Stark shift of selenophene-2-carbaldehyde at 20 kV/cm

Treat selenophene-2-carbaldehyde (SMILES O=Cc1ccc[se]1), with the dihedral Se–C–C–O near 0°, as a rigid rotor with principal axes a, b and c, ignoring nuclear spin and any torsion or inversion (whose tunnelling can average away a component of a real dipole). Its calculated dipole (B3LYP/def2-SVPD) is 3.27 D along the a axis and 2.05 D along the b axis. With no angular momentum about the field, a state is a function of the field's direction n = (x, y, z) in the frame (a, b, c). In GHz, with its rounded rotational constants, a coupling of 0.5034 per D·kV/cm and L = −i n×∇ on the unit sphere,

H = 3.16 L_x² + 1.78 L_y² + 1.14 L_z² − 32.9x − 20.6y.

Bound its lowest eigenvalue E, and how well 20 kV/cm orients the dipole. All claims are about this model, not about experiment.

Bounds, including derived ones and any figure marked "at least", are rounded outwards (lower ones down, upper ones up), and the field term's minimum is rounded down. Gaps and percentages come from the printed bounds.

The field term alone gives E ≥ −38.8172. To use the kinetic energy, take Barta's bound E ≥ min Hψ/ψ with ψ = exp(k·n). The linear part of this local energy is (2.92k_x − 32.9)x + (4.3k_y − 20.6)y, when k_z = 0, and the rest is −3.16(n×k)_x² − 1.78(n×k)_y² − 1.14(n×k)_z². Cancelling the linear part, with k ≈ (11.3, 4.79, 0), proves E ≥ −299, worse than before. The better choice k = (2.5, 1.4, 0) has

Hψ/ψ ≈ −25.6x − 14.58y − 2.234x² + 7.98xy − 7.125y² − 17.319z².

Add 17.32(x² + y² + z² − 1), which is zero, and complete the squares:

15.09(x + 0.2645y − 0.8485)² + 9.14(y − 0.4272)² + 0.0014z² − 29.849.

Done in exact fractions, this gives E ≥ −29.85.

From above, k = (3, 1.7, 0) has |⟨n⟩| = coth 2|k| − 1/(2|k|) = 0.8549983, with |k| = 3.448188, and energy (0.8549983/3.448188)(1.46·3² + 2.15·1.7² − 32.9·3 − 20.6·1.7). Hence E ≤ −28.357.

For a convergent ladder, keep the spherical harmonics up to J, and within the rest replace the field term by its minimum, about −38.8172. That lowers H and leaves only shell J + 1 coupled; higher shells lie above 1.14(J + 2)(J + 3) − 38.8172. At J = 0 the coupled levels solve E = −32.9²/[3(−35.90 − E)] − 20.6²/[3(−34.52 − E)], the rest of shell 1 lies at −33.88, and the bound is the least of all these.

J | lower | Ritz (upper) | gap/|E| | time
0 | −47 | 0 | 165% | 4 ms
1 | −42 | −20 | 77% | 6 ms
2 | −34.7 | −26.6 | 28% | 6 ms
3 | −29.4 | −28.1 | 4.6% | 7 ms
4 | −28.483 | −28.399 | 0.30% | 7 ms
5 | −28.4365 | −28.4319 | 0.016% | 10 ms
6 | −28.43445 | −28.43427 | 0.00063% | 10 ms
7 | −28.434381 | −28.434376 | 1.8×10⁻⁵% | 10 ms
8 | −28.434380 | −28.434379 | 3.5×10⁻⁶% | 20 ms

So the exponentials miss E by 5.0% from below and 0.27% from above, and the ladder passes them at J = 3 and J = 4. Second-order perturbation theory, −(32.9²/2.92 + 20.6²/4.3)/3 = −156, is too low by at least 120. Harmonic libration about the field, with quanta 9.408 and 12.98, gives half their sum less 38.8172, or −27.62, too high by at least 0.81. Taken alone, the dipole along a gives [−23.869, −23.868] and the dipole along b gives [−12.405, −12.404]; their sum is too low by at least 7.8.

E is concave in the field, and its slope against the relative field is −√(32.9² + 20.6²)⟨cos⟩, for the angle between dipole and field. At 19.8 and 20.2 kV/cm it is at least −28.10248 and −28.76657, against at most −28.43437 midway. So (−28.10248 + 28.43437)/0.01 ≤ √(32.9² + 20.6²)⟨cos⟩ ≤ (−28.43437 + 28.76657)/0.01, and for selenophene-2-carbaldehyde ⟨cos⟩ lies in [0.85500, 0.85581]. The last Ritz state has ⟨n⟩ = (0.747, 0.419, 0), uncertified, for a dipole along (0.848, 0.531, 0). The next eigenvalue of this H, 2.92 above E without a field, lies in [−17.81781, −17.81780] by the last row's matrices, which is 10.6165 to 10.6166 above it.

Gaps and ratios use the printed bounds unless stated. Intermediate decimals and uncertified values are each rounded from full precision, but the libration estimate uses the printed ones. The comparisons with E use the table's best bounds, which are tighter than the worked exponentials'.